Quantum Max Cut on a 5-regular graph with 10 vertices and 25 edges

On 10 qubits, hᵢⱼ = (1 − SWAPᵢⱼ)/2 projects on a singlet. Bound the top eigenvalue λ of Σ hᵢⱼ over the 25 edges 1–2, 1–3, 1–4, 1–5, 1–9, 2–3, 2–4, 2–5, 2–8, 3–4, 3–5, 3–10, 4–5, 4–7, 5–6, 6–7, 6–8, 6–9, 6–10, 7–8, 7–9, 7–10, 8–9, 8–10, 9–10.

Bounds are rounded outwards (lower ones down, upper ones up). Percentages come from the printed bounds, and the share of λ that the matching achieves is rounded down.

Any state's score bounds λ from below. A maximum cut, {1,5,7,8,10} | {2,3,4,6,9}, misses 1–5, 2–3, 2–4, 3–4, 6–9, 7–8, 7–10, 8–10, and scores 17/2 as a product state. Singlets on the matching 1–9, 2–8, 3–10, 4–7, 5–6 leave 1/4 on the other edges, and score 5 + 20/4 = 10.

From above, a star of d edges has Σh ≤ (d+1)/2, so the positive parts of 2⟨h⟩ − 1 form a fractional matching. Its dual, yᵢ + yⱼ ≥ 1 with y = 1/2 on every vertex, gives λ ≤ (25 + 5)/2 = 15.

Squares of Hermitian operators are nonnegative, and expand by h² = h and {hᵢⱼ, hᵢₖ} = (hᵢⱼ + hᵢₖ − hⱼₖ)/2. Images are under the 240 symmetries generated by (3 4)(7 10), (1 2)(8 9), (4 5)(6 7), (1 3 2)(8 9 10) and (1 6)(2 7)(3 10)(4 8)(5 9).
  (5 − 2(h₁,₂ + h₁,₃ + h₁,₄ + h₁,₅ + h₁,₉))² = 25 − 8(h₁,₂ + h₁,₃ + h₁,₄ + h₁,₅ + h₁,₉) − 2(h₂,₃ + h₂,₄ + h₂,₅ + h₂,₉ + h₃,₄ + h₃,₅ + h₃,₉ + h₄,₅ + h₄,₉ + h₅,₉), weight 1, 10 images
  (6 − 2(h₁,₂ + h₁,₃ + h₁,₄ + h₁,₅) − 3h₁,₉)² = 36 − 11(h₁,₂ + h₁,₃ + h₁,₄ + h₁,₅) − 15h₁,₉ − 2(h₂,₃ + h₂,₄ + h₂,₅ + h₃,₄ + h₃,₅ + h₄,₅) − 3(h₂,₉ + h₃,₉ + h₄,₉ + h₅,₉), weight 3, 10 images
The weighted sum is ≥ 0, with constant 10×25 + 10×3×36 = 1330. Dropping non-edges, each coefficient of −h should reach 106:
  20 edges like 1–2: 2×8 + 3×2 + 2×3×11 + 3×3×2 = 106
  1–9, 2–8, 3–10, 4–7, 5–6: 2×8 + 2×3×15 = 106
So λ ≤ 1330/106 < 12.5472.

Diagonalization certifies 11.70722 ≤ λ ≤ 11.70723. Measured from the lower end, the stars are 28% off and these squares 7.2%. At level k of a hierarchy, a semidefinite program finds the best sum of squares of degree-k polynomials in Paulis or swaps:
  Pauli level 1 (3 moments): λ ≤ 13.7501, 17% off
  swap level 1 (15 moments): λ ≤ 11.8045, 0.83% off
  Pauli level 2 (15 moments): λ ≤ 11.8045, 0.83% off
  swap level 1 plus products of two edges (53 moments, 0.2 s): λ ≤ 11.70723, <0.001% off

Uncertified ⟨h⟩ at swap level 1 (in brackets, the top eigenstate), for one edge of each symmetry class: 0.38 (0.37) on 1–2, 0.82 (0.85) on 1–9.

Total spin 5 scores 0. For each lower total spin S, the top eigenvalue, and its bound from swap level 1 with ⟨hS²⟩ = S(S+1)⟨h⟩ imposed:
  S = 4, irrep [9,1], dimension 10 − 1 = 9: 3.5; bound 3.823
  S = 3, irrep [8,2], dimension 45 − 10 = 35: x/2 ≈ 6.618, where x² − 22x + 116 = 0; bound 7.059
  S = 2, irrep [7,3], dimension 120 − 45 = 75: 8.951; bound 9.444
  S = 1, irrep [6,4], dimension 210 − 120 = 90: 10.586; bound 11.018
  S = 0, irrep [5,5], dimension 252 − 210 = 42: x/2 ≈ 11.707, where x³ − 44x² + 564x − 1920 = 0; bound 11.805
Only S = 0 has a bound reaching λ.

By the printed squares alone, the matching achieves 10/12.5472 ≥ 79.6% of λ.